The occupation of 6π in SiBr⁺ from density matrices under an energy cap

SiBr⁺ has a bond of 2.12 Å, with z pointing from Si to Br. Ĥ is the Coulomb Hamiltonian of 10 electrons (38 more are frozen) in 8 orbitals: 10σ² 11σ² 5π⁴ 12σ² of Hartree–Fock (RHF) in cc-pVTZ, and the 3 virtual combinations closest to the STO-3G space. Its rounded integrals define a finite-basis problem, not the continuum one. Energies are in mEh, with totals counted from E(RHF) = −2861.137 Eh. The Fock levels are 10σ −1280 (87% on Br), 11σ −871 (56% on Si), 5π −683 (91% on Br), 12σ −663 (63% on Si), 6π −151 (91% on Si) and 13σ 63 (69% on Si). Percentages are uncertified weights of orbitals on atoms and, below, of vectors in excitations i → a of the RHF determinant (only the largest are listed).

ψ is the lowest of 328 ¹A₁ states (in C₂v), and A is the occupation of 6π, the number of electrons in that shell. Operators are projected on these states. Enclose ⟨A⟩ in ψ by semidefinite programs over the 352 elements of the one- and two-electron density matrices, given the electron number N, the spin S and an upper bound U on the energy. Bounds are rounded outwards. Widths are taken from the printed bounds; other table entries, intermediate steps and diagnostics use unrounded values.

The one-electron matrix of A has the rounded eigenvalues 0 (×6), 1 (×2). Filling the unrounded ones from either end with 5 pairs gives A₋ = 0 ≤ A ≤ A₊ = 4. Every state has ⟨O†O⟩ ≥ 0 for O ~ aa (D), a†a† (Q) and a†a (G), and ⟨O†O + OO†⟩ ≥ 0 for aaa (T1) and a†aa (T2). For O ~ a†a that keep its spin and spatial symmetry, the eigenstate ψ also obeys 8 Brillouin equations ⟨[Ĥ, O]⟩ = 0 (B) and, being the lowest, stability, ⟨[O†, [Ĥ, O]]⟩ ≥ 0 (St). So ⟨A⟩ lies between the extremes of A over all density matrices that pass these tests and have ⟨Ĥ⟩ ≤ U; no gap is needed. With U = −47.32, from full CI, verified dual solutions give these intervals, whose widths are in units of 0.0893, the distance from RHF's 0 to the uncertified true 0.0893:
conditions | largest block | seconds | energy ≥ | ⟨A⟩ | width
D and occupations ≤ 2 | 16 | 0.57 | −3372 | [A₋, A₊] | 45
DQ | 16 | 0.76 | −176 | [0.00, 1.71] | 19
DQG | 24 | 1.8 | −51.7 | [0.04, 0.20] | 1.8
DQG + B | 24 | 1.9 | −51.7 | [0.04, 0.20] | 1.8
DQG + T1 + T2 | 160 | 37 | −47.45 | [0.079, 0.102] | 0.26
DQG + T1 + T2 + B | 160 | 29 | −47.45 | [0.079, 0.101] | 0.25

B removes under 3% of the DQG width. It cannot raise the energy bound, since the relaxed set is closed under orbital rotations. T1 and T2 take the distance from that bound to U from 4.38 to 0.13, for which a square-root law predicts a width of 0.16×√(0.13/4.38) ≈ 0.028; it is 0.023. Keeping occupations between 0 and 2, DQG + B gives [0.04, 0.23] without D, [0.02, 0.42] without Q and [0.00, 1.70] without G.

On states of this N and S, with the squares O†O sorted by O's spin, the DQG certificates read, with rounded multipliers, A − 0.04 ⪰ 0.00550(U − Ĥ) + squares, whose mean in ψ includes 49% from singlet Q, 18% from triplet Q and 18% from singlet G; and 0.20 − A ⪰ 0.0115(U − Ĥ) + squares, whose mean in ψ includes 35% from singlet G, 34% from singlet Q and 16% from triplet G. DQG's extreme one-electron density matrices (uncertified) differ most in:
element | of A | at the minimum | in ψ | at the maximum
6π (one orbital) | 1 | 0.024 | 0.045 | 0.096
12σ | 0 | 1.972 | 1.952 | 1.905
5π–6π | 0 | 0.031 | 0.052 | 0.084
11σ–12σ | 0 | 0.008 | 0.023 | 0.047
The minimum has |⟨[Ĥ, O]⟩| = 11 for the rotation of 5π into 6π, and a violated doublet T2 condition, led by a†(5π) a(5π) a(6π). The maximum has |⟨[Ĥ, O]⟩| = 15 for the rotation of 5π into 6π, and a violated doublet T2 condition, led by a†(5π) a(5π) a(6π).

Looser caps give these intervals, beside the extremes over genuine states under the same cap:
cap U | all ¹A₁ states (uncertified) | DQG | DQG + B | DQG + B + St
none | – | [A₋, A₊] | [A₋, A₊] | [A₋, A₊]
0 (RHF) | [0.00, 0.44] | [A₋, 0.53] | [A₋, 0.52] | [A₋, 0.52]
−44.4 (CISD) | [0.04, 0.15] | [0.03, 0.23] | [0.03, 0.23] | [0.03, 0.23]
−47.32 (full CI) | [0.0868, 0.0919] | [0.04, 0.20] | [0.04, 0.20] | [0.04, 0.20]